Freezing one spin at a time: a lower bound for a seven-site cluster with 10 bonds in the attractive Hubbard model

The seven sites have one orbital each, and the 10 bonds are 1–2–3–4–5, 1–4, 1–5, 1–6, 2–6, 2–7 and 3–6. The Hamiltonian is H = −t Σ hᵢⱼ + Σ εᵢnᵢ + U Σ nᵢ↑nᵢ↓, where hᵢⱼ = Σσ (c†ᵢσ cⱼσ + h.c.) hops along a bond. Here t = 1 and U = −4, so energies are in units of t. The site energy εᵢ is −3 on site 4, and 0 elsewhere.

We bound E₀, the lowest energy of this finite lattice model with four electrons, from below using only 7×7 matrices.

Bounds are rounded outwards (lower ones down, upper ones up), unless marked “about”. Gaps and percentages come from the printed numbers.

The one-electron levels are −4.170, −2.179, −0.535, −0.280, 0.818, 1.338 and 2.009, so four free electrons close a shell below a gap of 1.644. Minimizing the one-body part and the interaction separately gives about −20.70. From above, the best determinant found gives −17.2435 and a Lanczos vector of spin 0 over 441 determinants gives E₀ ≤ −17.6894, a correlation energy of 0.4459.

Every multiplet has a state with two electrons of each spin. Write H = H↑ + H↓, where H↑ has the up spins' one-body terms and half of the interaction. The down electrons don't move in H↑ (a Falicov–Kimball model), so its minimum is found by freezing them on two sites, lowering those by 2, and filling the lowest two levels. H↓ has the same minimum. There are 21 patterns, and all were bounded in interval arithmetic in <0.01 s. These are the lowest eight and the highest two. A bond is cut if just one of its ends holds a frozen electron.

frozen on | equivalent patterns | bonds cut | moving electrons there | energy ≥
{2, 4} | 1 | 7 | 1.54 | −9.1195
{4, 6} | 1 | 6 | 1.50 | −8.9910
{1, 4} | 1 | 5 | 1.43 | −8.7567
{3, 4} | 1 | 4 | 1.40 | −8.7084
{4, 7} | 1 | 4 | 1.33 | −8.4930
{4, 5} | 1 | 3 | 1.00 | −8.2637
{2, 6} | 1 | 5 | 0.82 | −7.8545
{1, 2} | 1 | 6 | 0.88 | −7.7878
{3, 7} | 1 | 4 | 0.70 | −7.1935
{5, 7} | 1 | 3 | 0.76 | −7.1144

With {2, 4} frozen, the filled levels are −5.711 and −3.409, and the next is −0.665. No pattern cuts more than its seven bonds. Before rounding, the filled levels add up to the table's first energy, so E₀ ≥ 2×(−9.1195) = −18.2390. That closes 82% of the distance from −20.70 to the upper bound and leaves 123% of the correlation energy.

Nothing yet makes the frozen and the moving electrons share one density, as the two spins do at Sᶻ = 0 in any multiplet. Adding Σ wᵢ(nᵢ↑ − nᵢ↓) to H↑ and subtracting it from H↓ leaves H unchanged, and keeps the halves mirror images. A moving electron now pays wᵢ and a frozen one −wᵢ. The table gives densities per spin and site for the pattern above, each rounded on its own, and tuned values of w, with w₁ = 0.

site | frozen | moving | trial state | w
1 | 0 | 0.12 | 0.15 | 0
2 | 1 | 0.62 | 0.43 | −0.51
3 | 0 | 0.10 | 0.12 | 0.07
4 | 1 | 0.91 | 0.95 | −1.34
5 | 0 | 0.04 | 0.03 | 0.37
6 | 0 | 0.15 | 0.29 | −0.31
7 | 0 | 0.05 | 0.03 | 0.36

lowest patterns now | bonds cut | filled levels' sum ≥ | Σw over the pattern | energy ≥
{2, 5} | 6 | −8.9967 | −0.14 | −8.8567
{1, 4} | 5 | −10.1966 | −1.34 | −8.8566
{2, 4} | 7 | −10.7055 | −1.85 | −8.8555
{4, 6} | 6 | −10.5051 | −1.65 | −8.8551
{2, 7} | 3 | −9.0038 | −0.15 | −8.8538
{3, 4} | 4 | −10.1227 | −1.27 | −8.8527

So E₀ ≥ 2×(−8.8567) = −17.7134, and the gap shrinks by 96%, to 5.4% of the correlation energy. For other U and electron numbers N the same steps give:

U | N | a lowest pattern at w = 0 | bonds cut | E₀ ≥ | with tuned w | E₀ ≤ (determinant)
0.5 | 4 | {5, 7} | 3 | −12.625 | −12.227 | −12.210
2 | 4 | {5, 7} | 3 | −12.456 | −11.049 | −10.873
4 | 4 | {5, 7} | 3 | −12.306 | −10.113 | −9.358
8 | 4 | {5, 7} | 3 | −12.130 | −9.303 | −7.977
16 | 4 | {5, 7} | 3 | −11.963 | −8.772 | −7.264
−4 | 2 | {4} | 3 | −11.364 | −11.005 | −10.974
−4 | 6 | {4, 6, 7} | 7 | −22.460 | −22.300 | −21.344
−4 | 8 | {1, 3, 4, 7} | 7 | −26.791 | −26.429 | −25.481
−4 | 10 | {1, 3, 4, 5, 7} | 5 | −29.978 | −29.475 | −28.865